Lowest subband of a pair of parallel wires with 100 meV barriers

In this cross-section the outer rectangles reach to infinity. The inner columns are 3, 5 and 4 nm wide, and the inner row is 8 nm high.

  1    2    3    4    5
  6   [7]   8   [9]  10
 11   12   13   14   15

Brackets mark the well material, with V = 0 and effective mass m = 0.35. Elsewhere V = 100 meV and m = 0.4. Bound the lowest level E of −∇·c∇ + V in the plane, where c = (38.1/m) meV·nm². Where is the coarse lower bound's slack?

Bounds are rounded outwards (lower ones down, upper ones up). Gaps come from the printed bounds.

In meV and nm, c = 108.9 in the well and 95.25 outside. Motion along any one column or row costs at least that line's one-dimensional lowest level ε.

line | well widths | ε ≥
column 1, 6, 11 | no well | 100
column 2, 7, 12 | 8 nm | 10.2
column 3, 8, 13 | no well | 100
column 4, 9, 14 | 8 nm | 10.2
column 5, 10, 15 | no well | 100
row 1, 2, 3, 4, 5 | no well | 100
row 6, 7, 8, 9, 10 | 3 nm and 4 nm | 26.9
row 11, 12, 13, 14, 15 | no well | 100

With ε as the potential along the other axis, and the smaller c throughout, the adiabatic bound is E ≥ 34.9 by columns and 35.7 by rows. Hard walls around a 4×8 nm rectangle give E ≤ 108.9×5π²/64 ≤ 84.0, already a bound state.

Hersch's method gives each shared border its own number p, and adds p∫ψ² over that border to the energy on one side and −p∫ψ² on the other, which changes nothing in total. Each rectangle then separates into intervals with these Robin coefficients at their ends (c∂ψ/∂n + pψ = 0), and E is at least the lowest rectangle's level. The table gives each interval's two coefficients and its ground state, with rounded constants and coordinates measured within the rectangle, and adds up the exact levels, each rounded down.

rectangle | x ends: ground state | y ends: ground state | level ≥
1 | (open, −45.4): exp(0.477x) | (−63, open): exp(−0.661y) | 100 − 21.7 − 41.7 = 36.6
2 | (45.4, −35): sinh(0.355x + 0.96) | (−69.9, open): exp(−0.734y) | 100 − 12.0 − 51.3 = 36.7
3 | (35, −50.7): cosh(0.533x + 0.85) | (−58.7, open): exp(−0.616y) | 100 − 27.1 − 36.2 = 36.7
4 | (50.7, 50.8): cos(0.440x − 0.88) | (−88.2, open): exp(−0.926y) | 100 + 18.4 − 81.7 = 36.7
5 | (−50.8, open): exp(−0.533x) | (−58.7, open): exp(−0.616y) | 100 − 27.1 − 36.2 = 36.7
6 | (open, −82.4): exp(0.865x) | (63, 63): sin(0.290y + 0.41) | 100 − 71.3 + 7.9 = 36.6
7 | (82.4, 32.2): sin(0.504x + 0.59) | (69.9, 69.9): sin(0.287y + 0.42) | 27.6 + 8.9 = 36.5
8 | (−32.2, −82.1): cosh(0.863x − 0.41) | (58.7, 58.7): sin(0.285y + 0.43) | 100 − 70.9 + 7.7 = 36.8
9 | (82.1, 82.2): sin(0.495(4−x) + 0.58) | (88.2, 88.2): sin(0.303y + 0.36) | 26.6 + 10.0 = 36.6
10 | (−82.2, open): exp(−0.863x) | (58.7, 58.7): sin(0.285y + 0.43) | 100 − 71.0 + 7.7 = 36.7
11 | (open, −45.4): exp(0.477x) | (open, −63): exp(0.661y) | 100 − 21.7 − 41.7 = 36.6
12 | (45.4, −35): sinh(0.355x + 0.96) | (open, −69.9): exp(0.734y) | 100 − 12.0 − 51.3 = 36.7
13 | (35, −50.7): cosh(0.533x + 0.85) | (open, −58.7): exp(0.616y) | 100 − 27.1 − 36.2 = 36.7
14 | (50.7, 50.8): cos(0.440x − 0.88) | (open, −88.2): exp(0.926y) | 100 + 18.4 − 81.7 = 36.7
15 | (−50.8, open): exp(−0.533x) | (open, −58.7): exp(0.616y) | 100 − 27.1 − 36.2 = 36.7

Hence E ≥ 36.5, set by rectangle 7. Subdividing tightens this. Each row below uses the optimal p on its grid for the lower bound, and Rayleigh–Ritz with piecewise biquadratic functions for the upper one. Those end in exponential tails.

parts per inner side | per open side | numbers p | lower | upper | gap/upper | time
1 | 1 | 22 | 36.70 | 37.35 | 1.7% | 6 ms
2 | 2 | 104 | 36.71 | 36.90 | 0.51% | 10 ms
4 | 4 | 448 | 36.724 | 36.757 | 0.090% | 30 ms
8 | 8 | 1856 | 36.7306 | 36.7351 | 0.012% | 0.2 s
16 | 17 | 8068 | 36.73244 | 36.73327 | 0.0023% | 0.9 s

Against 36.73327, the adiabatic 35.7 is 2.8% too low, Hersch's 36.5 is 0.64% too low, and the hard-wall value is 2.29 times as high.

With undivided rectangles, the best p makes all 15 levels equal, and their Lagrange multipliers act as probabilities. On the best trial state the 15 inequalities have a total slack of 36.73327 − 36.70 ≈ 0.033. The shares, uncertified, are:

rectangle | multiplier | trial probability | slack
9 | 86.8% | 86.8% | 5.0%
8 | 5.2% | 5.2% | 13.2%
10 | 5.2% | 5.2% | 13.3%
4, 14 (each) | 1.1% | 1.1% | 8.3%
3, 13 (each) | 0.1% | 0.1% | 12.7%
5, 15 (each) | 0.1% | 0.1% | 13.0%
the other six together | 0.1% | 0.1% | 0.5%
sum as rounded | 99.9% | 99.9% | 100.0%